A moment bootstrap for the spinless t–V model on a chain with four-rings and four sites per cell at n = 1/2

Spinless fermions move on an infinite one-dimensional lattice with sites A, B, C and D in each cell. Each cell's bonds, with the far end's cell offset in brackets, are of four types:
  α: A–D, B–D
  β: C–D
  γ: A–A(1), B–B(1)
  δ: D–D(1)
Coordination numbers are 3 for A and B, 1 for C, and 5 for D.

  H = Σ_bonds [−t T_ij + V q_i q_j],

with T_ij = c†_i c_j + h.c. and q_i = n_i − ½. Here t = 1 and V = 2. There are n = 1/2 fermions per site, or 2 per cell, and e is the ground-state energy per site. Which families of operators raise the lower bound on e most?

Bounds on e are rounded outwards (lower ones down, upper ones up), and a tiny safety margin can shift even round values. Gaps and percentages come from the rounded bounds.

For any operators O_a, the matrix ⟨O_a† O_b⟩ is positive semidefinite. The expectation values (moments) of a ground state averaged over the symmetries of H, particle–hole included, obey this. So the least energy of all symmetric moments that do, and that have the given density, is a lower bound, which a sum of squares certifies. Sites are named by position, so B1 is site B of cell 1. The equations of motion
  [c(A1), H] = −[c(A0) + c(D1) + c(A2)] + 2 [q(A0) + q(D1) + q(A2)] c(A1),
  [c(C0), H] = −c(D0) + 2 q(D0) c(C0),
  [c(D1), H] = −[c(D0) + c(A1) + c(B1) + c(C1) + c(D2)] + 2 [q(D0) + q(A1) + q(B1) + q(C1) + q(D2)] c(D1)
suggest which O to try.

Positive density matrices on single bonds, kept throughout, give e ≥ −2.2501. At that optimum the amplitudes g = ⟨c†_i c_j⟩ around site D have Σg² = 5 × 0.500² ≈ 1.250, above Pauli's limit ⟨n⟩(1 − ⟨n⟩) = 0.500 × 0.500 ≈ 0.250. Operators are taken from windows: those of radius 0 to 6, counted in bonds, around the site A0 hold 1, 4, 10, 18, 26, 34 and 42 sites. Taking as O every c_i and c†_i in the largest window gives −1.4566. With windows of radius 0, 1, 2, 3, 5 and 6 this bound is −2.2501, −1.8624, −1.4798, −1.4637, −1.4575 and −1.4566.

Upper bounds come from trial states. Uncorrelated sites, filled at random, have energy 0. A Hartree–Fock state in a doubled cell (densities that differ by up to 0.87 on equivalent sites) gives e ≤ −1.0155. Matrix-product states of bond dimension 16 and 40 give e ≤ −1.0193 and −1.0206. A gap is the distance from a lower bound to −1.0206, relative to the energy 1.0206 gained over the uncorrelated sites.

Each round now tries every remaining family and keeps the best. One-site operators fill the window of radius 6, and the others that of radius 5, which has 47 bonds. Here a pair i, j is a bond; a triple i, j, k is any three connected sites; l is two bonds from i. Adjoints are included. The 7-site ρ is the density matrix of the sites A0 B0 C0 D0 A1 B1 D1. A ground state also has ⟨[H, O]⟩ = 0, which is tried for number-conserving O of low degree whose equation needs no new moments. Trials above a size limit were skipped. Each entry is the rise of the rounded lower bound, in percent of the distance 0.4360 from −1.4566 to the upper bound, and 0 stands for anything under 0.05.
family | new moments at first | round 1 | round 2 | round 3
{n_i, c†_i c_j} | 268 | 61.7 | 4.4 | kept
c_i c_j | 103 | 0 | 0 | 0
q_i c_j | 298 | 88.0 | kept | kept
q_i q_j | 101 | 0 | 0 | 0
c_i c_j c_k | 305 | 0 | 0 | 0
c†_i c_l | 623 | 0 | 0 | not tried
c_i c_l | 319 | 0 | 0 | 0
q_i c_l | 777 | 0 | not tried | not tried
7-site ρ | 410 | 55.5 | 1.5 | 0
⟨[H, O]⟩ = 0 | 0 | no equations | 0.1 | 0.4
Most of what {n_i, c†_i c_j} offered in round 1 is also supplied by q_i c_j. Most of what 7-site ρ offered in round 1 is also supplied by q_i c_j.

In the ladder each row adds to those above it. The last columns are some uncertified means at one optimum. Sums and limits use their unrounded values.
added | moments | largest matrix | seconds for this solve alone | lower bound | gap | T_ij on α | q_i q_j on α | T_ij on β | T_ij on γ | T_ij on δ | Σg² | Pauli's limit
bonds only | 8 | 2 | <0.1 | −2.2501 | 120% | 1.000 | −0.250 | 1.000 | 1.000 | 1.000 | 1.250 | 0.250
c_i | 40 | 42 | <0.1 | −1.4566 | 43% | 0.330 | −0.250 | 0.779 | 0.564 | 0.259 | 0.240 | 0.250
q_i c_j | 338 | 136 | 0.5 | −1.0730 | 5.1% | 0.234 | −0.157 | 0.585 | 0.470 | 0.188 | 0.131 | 0.250
{n_i, c†_i c_j} | 593 | 137 | 1 | −1.0539 | 3.3% | 0.261 | −0.153 | 0.550 | 0.448 | 0.194 | 0.128 | 0.250
⟨[H, O]⟩ = 0 | 593 | 137 | 1 | −1.0523 | 3.1% | 0.244 | −0.152 | 0.561 | 0.453 | 0.187 | 0.126 | 0.250

From the bound −1.0523 after round 3, leaving out c_i costs 0.1390; q_i c_j costs 0.1353; {n_i, c†_i c_j} costs 0.0202; ⟨[H, O]⟩ = 0 costs 0.0016.

The gap 0.0317 of the best bound splits among the terms of H by the difference of their uncertified means:
term | coefficient per site | mean in the bound | in the best trial state | part of the gap
T_ij on α bonds | −0.5 | 0.24413 | 0.24382 | 0.0002
q_i q_j on α bonds | 1 | −0.15192 | −0.15759 | −0.006
T_ij on β bonds | −0.25 | 0.56123 | 0.50231 | 0.015
q_i q_j on β bonds | 0.5 | −0.21616 | −0.21891 | −0.001
T_ij on γ bonds | −0.5 | 0.45337 | 0.40489 | 0.024
q_i q_j on γ bonds | 1 | −0.18634 | −0.18510 | 0.001
T_ij on δ bonds | −0.25 | 0.18690 | 0.17981 | 0.002
q_i q_j on δ bonds | 0.5 | −0.14033 | −0.14726 | −0.003

Result: −1.0523 ≤ e ≤ −1.0206, a gap of 3.1%.